Ising square pyramid of five spins with a uniform cavity mode

With Pauli matrices X, Y, Z, and no cut-off on the quanta, whose energy is the unit,
H = h + a†a + gV(a + a†), g = 0.4,
h = Z₁ + Z₂ + Z₃ + Z₄ + Z₅ + 0.25(Z₁Z₂ + Z₁Z₃ + Z₁Z₄ + Z₁Z₅ + Z₂Z₃ + Z₂Z₅ + Z₃Z₄ + Z₄Z₅),
V = X₁ + X₂ + X₃ + X₄ + X₅.
Enclose the lowest energy E.

Bounds, which may include a small safety margin, are rounded outwards (lower ones down, upper ones up). Gaps come from the printed numbers.

h has the lowest level −3.000. With |A|² = A†A, dropping |a + gV|² leaves h − 0.16V² ≥ −5.302, where
V² = 5 + 2(X₁X₂ + X₁X₃ + X₁X₄ + X₁X₅ + X₂X₃ + X₂X₄ + X₂X₅ + X₃X₄ + X₃X₅ + X₄X₅).
The bound ignores the commutators
C = [h, V] = 2i(Y₁ + Y₂ + Y₃ + Y₄ + Y₅) + 0.5i(Y₁Z₂ + Z₁Y₂ + Y₁Z₃ + Z₁Y₃ + Y₁Z₄ + Z₁Y₄ + Y₁Z₅ + Z₁Y₅ + Y₂Z₃ + Z₂Y₃ + Y₂Z₅ + Z₂Y₅ + Y₃Z₄ + Z₃Y₄ + Y₄Z₅ + Z₄Y₅),
D = [V, C] = −4(Z₁ + Z₂ + Z₃ + Z₄ + Z₅) + 2(Y₁Y₂ − Z₁Z₂ + Y₁Y₃ − Z₁Z₃ + Y₁Y₄ − Z₁Z₄ + Y₁Y₅ − Z₁Z₅ + Y₂Y₃ − Z₂Z₃ + Y₂Y₅ − Z₂Z₅ + Y₃Y₄ − Z₃Z₄ + Y₄Y₅ − Z₄Z₅),
C†C = 24 + 8Z₁ + 6(Z₂ + Z₃ + Z₄ + Z₅) + 0.5(X₁X₂ + X₁X₃ + X₁X₄ + X₁X₅ + X₂X₃ + Z₂Z₃ + X₂X₅ + Z₂Z₅ + X₃X₄ + Z₃Z₄ + X₄X₅ + Z₄Z₅) + 9(Y₁Y₂ + Y₁Y₃ + Y₁Y₄ + Y₁Y₅) + Z₁Z₂ + Z₁Z₃ + Z₁Z₄ + Z₁Z₅ + 8.5(Y₂Y₃ + Y₂Y₅ + Y₃Y₄ + Y₄Y₅) + 9.5(Y₂Y₄ + Y₃Y₅) + 1.5(Z₂Z₄ + Z₃Z₅) + 4(Y₁Y₂Z₃ + Y₁Z₂Y₃ + Z₁Y₂Y₃ + Z₁Y₂Y₄ + Y₁Y₂Z₅ + Y₁Z₂Y₅ + Z₁Y₂Y₅ + Y₁Y₃Z₄ + Y₁Z₃Y₄ + Z₁Y₃Y₄ + Z₁Y₃Y₅ + Y₁Y₄Z₅ + Y₁Z₄Y₅ + Z₁Y₄Y₅ + Y₂Z₃Y₄ + Z₂Y₃Y₅ + Y₂Y₄Z₅ + Y₃Z₄Y₅) + 2(Y₁Y₂Z₄ + Y₁Z₂Y₄ + Y₁Y₃Z₅ + Y₁Z₃Y₅ + Y₂Y₃Z₄ + Z₂Y₃Y₄ + Y₂Y₃Z₅ + Y₂Z₃Y₅ + Y₂Z₄Y₅ + Z₂Y₄Y₅ + Y₃Y₄Z₅ + Z₃Y₄Y₅) + 0.5(Y₁Y₂Z₃Z₄ + Y₁Z₂Z₃Y₄ + Z₁Y₂Y₃Z₄ + Z₁Z₂Y₃Y₄ + Y₁Z₂Y₃Z₅ + Y₁Z₂Z₃Y₅ + Z₁Y₂Y₃Z₅ + Z₁Y₂Z₃Y₅ + Y₁Y₂Z₄Z₅ + Y₁Z₂Y₄Z₅ + Z₁Y₂Z₄Y₅ + Z₁Z₂Y₄Y₅ + Y₁Y₃Z₄Z₅ + Y₁Z₃Z₄Y₅ + Z₁Y₃Y₄Z₅ + Z₁Z₃Y₄Y₅ + Y₂Y₃Z₄Z₅ + Y₂Z₃Z₄Y₅ + Z₂Y₃Y₄Z₅ + Z₂Z₃Y₄Y₅) + Y₁Z₂Y₃Z₄ + Z₁Y₂Z₃Y₄ + Y₁Y₂Z₃Z₅ + Z₁Z₂Y₃Y₅ + Y₁Z₂Z₄Y₅ + Z₁Y₂Y₄Z₅ + Y₁Z₃Y₄Z₅ + Z₁Y₃Z₄Y₅ + Y₂Z₃Y₄Z₅ + Z₂Y₃Z₄Y₅.

Eigenstates have ⟨[H, Va]⟩ = ⟨(C − V)a − gV²⟩ = 0. Adding cg times this and its adjoint turns the square into |a + g(1 − c)V − gcC|², and leaves h − g²[(1 + c²)V² − c(1 − c)D + c²C†C]. Its lowest level, a lower bound on E for any c, is at least −5.263 at c = 0.03, −5.244 at 0.05, −5.221 at 0.1, −5.237 at 0.15 and −5.294 at 0.2 (near the best of eleven values tried, 10 ms in all). For c = 0.1 the operator is
h − 0.1616V² + 0.0144D − 0.0016C†C.

The adiabatic bound works with the coordinate q = (a + a†)/2 instead. The zero-point energy of an oscillator of frequency κ gives a†a ≥ (1 − κ²)q² − (1 − κ)/2, and what is left can be minimized at each q. The lowest level of h + 0.8qV is concave in q, so it lies above its chords, and its slope is at most 4 in size. At q = 0, ±0.4, …, ±2.4 it is at least −3.001, −3.745, −4.904, −6.218, −7.615, −9.062, −10.543. With κ = 0.1 the worst piece is −1.827 − 3.6175q + 0.99q² − 0.45, at q ≈ 1.827, so E ≥ −5.582. A finer and wider grid gives −5.577 at κ = 0.1, and a coherent state at q = 1.8 gives E ≤ −5.092.

Ritz gives −3.621 with 1 quantum, −4.147 with 2, −4.749 with 4, −5.094 with 8 and −5.1209632 with 16. From below, E ≥ x if every 32×32 pivot Fₙ = h + n − x − (n + 1)g²VFₙ₊₁⁻¹V is positive, where a completed square shows Fₙ ≥ n/2 for large n. With that and Ritz at 31 quanta, E is in [−5.1209652, −5.1209651] (80 ms). Relative to the shift from h's level (≈ 2.12) the gaps are 8.5% (square), 4.7% (commutator) and 22% (adiabatic).

uncertified means | h | V² | D | C†C
lowest level at c = 0 | −2.11 | 19.93 | 9.53 | 11.31
at c = 0.1 | −2.00 | 20.57 | 8.83 | 12.47
Ritz state, with ⟨a†a⟩ ≈ 3.2 | −1.84 | 21.04 | 7.34 | 17.49

As g varies, with the lower bounds on the left:
g | square | commutator (c) | adiabatic (κ) | E | coherent state
0.1 | −3.055 | −3.050 (0.2) | −3.164 (0.8) | [−3.040, −3.039] | −3.012
0.2 | −3.302 | −3.256 (0.15) | −3.509 (0.4) | [−3.219, −3.218] | −3.139
0.3 | −4.012 | −3.924 (0.15) | −4.241 (0.15) | [−3.828, −3.827] | −3.781
0.4 | −5.302 | −5.221 (0.1) | −5.577 (0.1) | [−5.121, −5.120] | −5.092
0.6 | −9.719 | −9.670 (0.05) | −10.095 (0.05) | [−9.609, −9.608] | −9.596
0.8 | −16.448 | −16.408 (0.03) | −16.866 (0) | [−16.370, −16.369] | −16.363